Exactly solvable pieces for the spin-5/2 Heisenberg model on the stacked triangular lattice, J = (1, 1/3)

Spins 5/2 sit on the infinite stacked triangular lattice (identical layers directly above each other). Its 3D cell has one site (A), and A(1,0,0) is A shifted by (1,0,0) cells. Each cell's four bonds form two symmetry classes:
class 1, J₁ = 1: A–A(1,0,0), A–A(0,1,0), A–A(1,−1,0) (in a layer, making sheets)
class 2, J₂ = 1/3: A–A(0,0,1) (between layers, making chains)
H = Σ J Sᵢ·Sⱼ counts each bond once, with ħ = 1. Bound the ground-state energy per site, e.

Decimal bounds are rounded outwards (lower ones down, upper ones up). Gaps and percentages come from the printed numbers.

Let cₖ be the mean of ⟨S·S⟩ over class k. The classes have 3 and 1 bonds per site, so e = 3c₁ + (1/3)c₂. An operator inequality on a small piece, averaged over its symmetry copies, constrains c₁ and c₂ in any state. Minimizing e under such constraints gives a lower bound. A piece's sites are numbered as listed, and a sum of spins shares its letter with its quantum number.

Single bonds allow −35/4 ≤ c₁, c₂ ≤ 25/4, so e ≥ −175/6, with the optimum c = (−35/4, −35/4).

Stars.
(a) On the six-arm star {A, A(1,0,0), A(−1,0,0), A(0,1,0), A(0,−1,0), A(1,−1,0), A(−1,1,0)}, K = S₂+…+S₇ and T = S₁+K give S₁·K = (1/2)T(T+1) − (1/2)K(K+1) − 35/8, with minimum −40 at (K, T) = (15, 25/2) (next −75/2 at (14, 23/2), then −35 at (13, 21/2)). Its six bonds of class 1 give 6c₁ ≥ −40, which the last optimum's −105/2 violates.
(b) On the eight-arm star {A, A(1,0,0), A(−1,0,0), A(0,1,0), A(0,−1,0), A(0,0,1), A(0,0,−1), A(1,−1,0), A(−1,1,0)}, K = S₂+…+S₉ and T = S₁+K give S₁·K = (1/2)T(T+1) − (1/2)K(K+1) − 35/8, with minimum −105/2 at (K, T) = (20, 35/2) (next −50 at (19, 33/2), then −95/2 at (18, 31/2)). Its bonds 1–2, 1–3, 1–4, 1–5, 1–8, 1–9 (class 1) and 1–6, 1–7 (class 2) give 6c₁ + 2c₂ ≥ −105/2, which the last optimum's −70 violates.
By (a) and (b), e = (1/3)(6c₁) + (1/6)(6c₁ + 2c₂) ≥ −40/3 − 35/4 = −265/12, now at c = (−20/3, −25/4).

Simplices.
(c) On the triangle {A, A(1,0,0), A(0,1,0)}, T = S₁+S₂+S₃ gives S₁·S₂ + S₁·S₃ + S₂·S₃ = (1/2)T(T+1) − 105/8, with minimum −51/4 at T = 1/2 (next −45/4 at 3/2, then −35/4 at 5/2). Its three bonds of class 1 give 3c₁ ≥ −51/4, which the last optimum's −20 violates.
The new optimum also rests on a piece of an earlier kind.
(d) On the two-arm star {A, A(0,0,1), A(0,0,−1)}, K = S₂+S₃ and T = S₁+K give S₁·K = (1/2)T(T+1) − (1/2)K(K+1) − 35/8, with minimum −15 at (K, T) = (5, 5/2) (next −25/2 at (4, 3/2), then −23/2 at (5, 7/2)). Its two bonds of class 2 give 2c₂ ≥ −15, which the last optimum's −25/2 satisfies.
By (d) and (c), e = (1/6)(2c₂) + (3c₁) ≥ −5/2 − 51/4 = −61/4, now at c = (−17/4, −15/2).

Complete multipartite pieces gain nothing, as c = (−17/4, −15/2) still satisfies both inequalities kept for these pieces: 4c₁ ≥ −30, from equal weights on the square {A, A(1,0,0), A(0,1,0), A(1,−1,0)} (opposite corners first); and 2c₁ + 2c₂ ≥ −30, from equal weights on the square {A, A(1,0,1), A(1,0,0), A(0,0,1)} (opposite corners first).

Pieces with weighted inner bonds.
(e) On the three-triangle windmill {A, A(1,0,0), A(0,1,0), A(−1,0,0), A(−1,1,0), A(0,−1,0), A(1,−1,0)}, K = S₂+S₃, L = S₄+S₅, M = S₆+S₇, N = K+L+M and T = S₁+N give 6S₁·N + 5S₆·S₇ + 5S₄·S₅ + 5S₂·S₃ = 3T(T+1) − 3N(N+1) + (5/2)M(M+1) + (5/2)L(L+1) + (5/2)K(K+1) − 315/2, with minimum −765/4 at (K, L, M, N, T) = (2, 2, 2, 6, 7/2), (2, 2, 3, 7, 9/2), (2, 3, 3, 8, 11/2) and (3, 3, 3, 9, 13/2) (next −745/4), up to swapping like groups of sites. Its nine bonds of class 1, counted with their weights, give 51c₁ ≥ −765/4, which the last optimum's −867/4 violates.
(f) On the 9-site piece {A, A(0,0,1), A(0,0,−1), A(1,0,0), A(0,1,0), A(−1,0,0), A(−1,1,0), A(0,−1,0), A(1,−1,0)}, K = S₄+S₅, L = S₆+S₇, M = S₈+S₉, N = S₂+S₃+K+L+M and T = S₁+N give 6S₁·N + 5S₈·S₉ + 5S₆·S₇ + 5S₄·S₅ = 3T(T+1) − 3N(N+1) + (5/2)M(M+1) + (5/2)L(L+1) + (5/2)K(K+1) − 315/2, with minimum −1065/4 at (K, L, M, N, T) = (2, 2, 2, 11, 17/2), (2, 2, 3, 12, 19/2), (2, 3, 3, 13, 21/2) and (3, 3, 3, 14, 23/2) (next −1045/4), up to swapping like groups of sites. Its nine class-1 and two class-2 bonds, counted with their weights, give 51c₁ + 12c₂ ≥ −1065/4, which the last optimum's −1227/4 violates.
By (e) and (f), e = (19/612)(51c₁) + (1/36)(51c₁ + 12c₂) ≥ −95/16 − 355/48 = −40/3, now at c = (−15/4, −25/4).

Trial states give upper bounds.
Point the spins in a plane, and turn them by 120°, 240° and 180° per cell along the three axes. Then c₁ = (25/4)cos 120° and c₂ = (25/4)cos 180°, so e ≤ −275/24 < −11.4583.
Put A up, reversing with each step along the second or third axis. Then 2 of 3 and 1 of 1 bonds are antiparallel, so c = (−25/12, −25/4) and e ≤ −25/3 < −8.3333.
On each antiparallel bond of class 1, with i up and j down, now apply exp(−2iθ SˣᵢSʸⱼ), and write s = sin θ, u = cos θ. These gates commute, and a partner of spin S shortens a site's mean spin by u^(2S). Summing 2S over a site's partners gives m = 20. With g = uᵐ⁻¹, a gated bond's ⟨S·S⟩ is multiplied by gᵢgⱼ + s(gᵢ + gⱼ), and any other's by u^(2S) for each partner that its ends don't share:
  c₁ = (25/12)u²⁰ − (25/6)u³⁸ − (25/3)su¹⁹
  c₂ = −(25/4)u⁴⁰
At s = 0.06, c ≈ (−2.36434, −5.81506) and e ≤ −9.0313.

Each row keeps the pieces above it, except in the last column. Gaps run from the exact fractions above to the −275/24 of the coplanar state, relative to its magnitude.
pieces added | inequalities kept for these pieces (the strongest for each left side) | e ≥ | gap | e ≥ from these and single bonds
single bonds | 4 | −29.1667 | 155% | −29.1667
stars | 6 | −22.0834 | 93% | −22.0834
simplices | 1 | −15.2500 | 33% | −15.6667
complete multipartite pieces | 2 | −15.2500 | 33% | −25.0000
pieces with weighted inner bonds | 49 | −13.3334 | 16% | −13.3334
The last column also rests on:
  for simplices, e = (1/3)c₂ + (3c₁) ≥ −35/12 − 51/4 = −47/3
  for complete multipartite pieces, e = (2/3)(4c₁) + (1/6)(2c₁ + 2c₂) ≥ −20 − 5 = −25
Of the inequalities kept in all rows together, 50 aren't printed above, as no bound in the table needs them.

So −13.3334 ≤ e ≤ −11.4583. The coplanar state, with c = (−25/8, −25/4), leaves slack 255/8 in (e) and 255/8 in (f). Multiplied by 19/612 and 1/36, that is 53% and 47% of the gap of 15/8. With e ≤ −275/24, single bonds and the lettered inequalities force −3.750 ≤ c₁ ≤ −2.986; −7.500 ≤ c₂ ≤ −0.625.

Varying J₂ alone needs no new inequality. The bound is then a broken line:
J₂ | optimal c | e ≥
0 to 12/17 | (−15/4, −25/4) | −45/4 − (25/4)J₂
12/17 to 2 | (−235/68, −15/2) | −705/68 − (15/2)J₂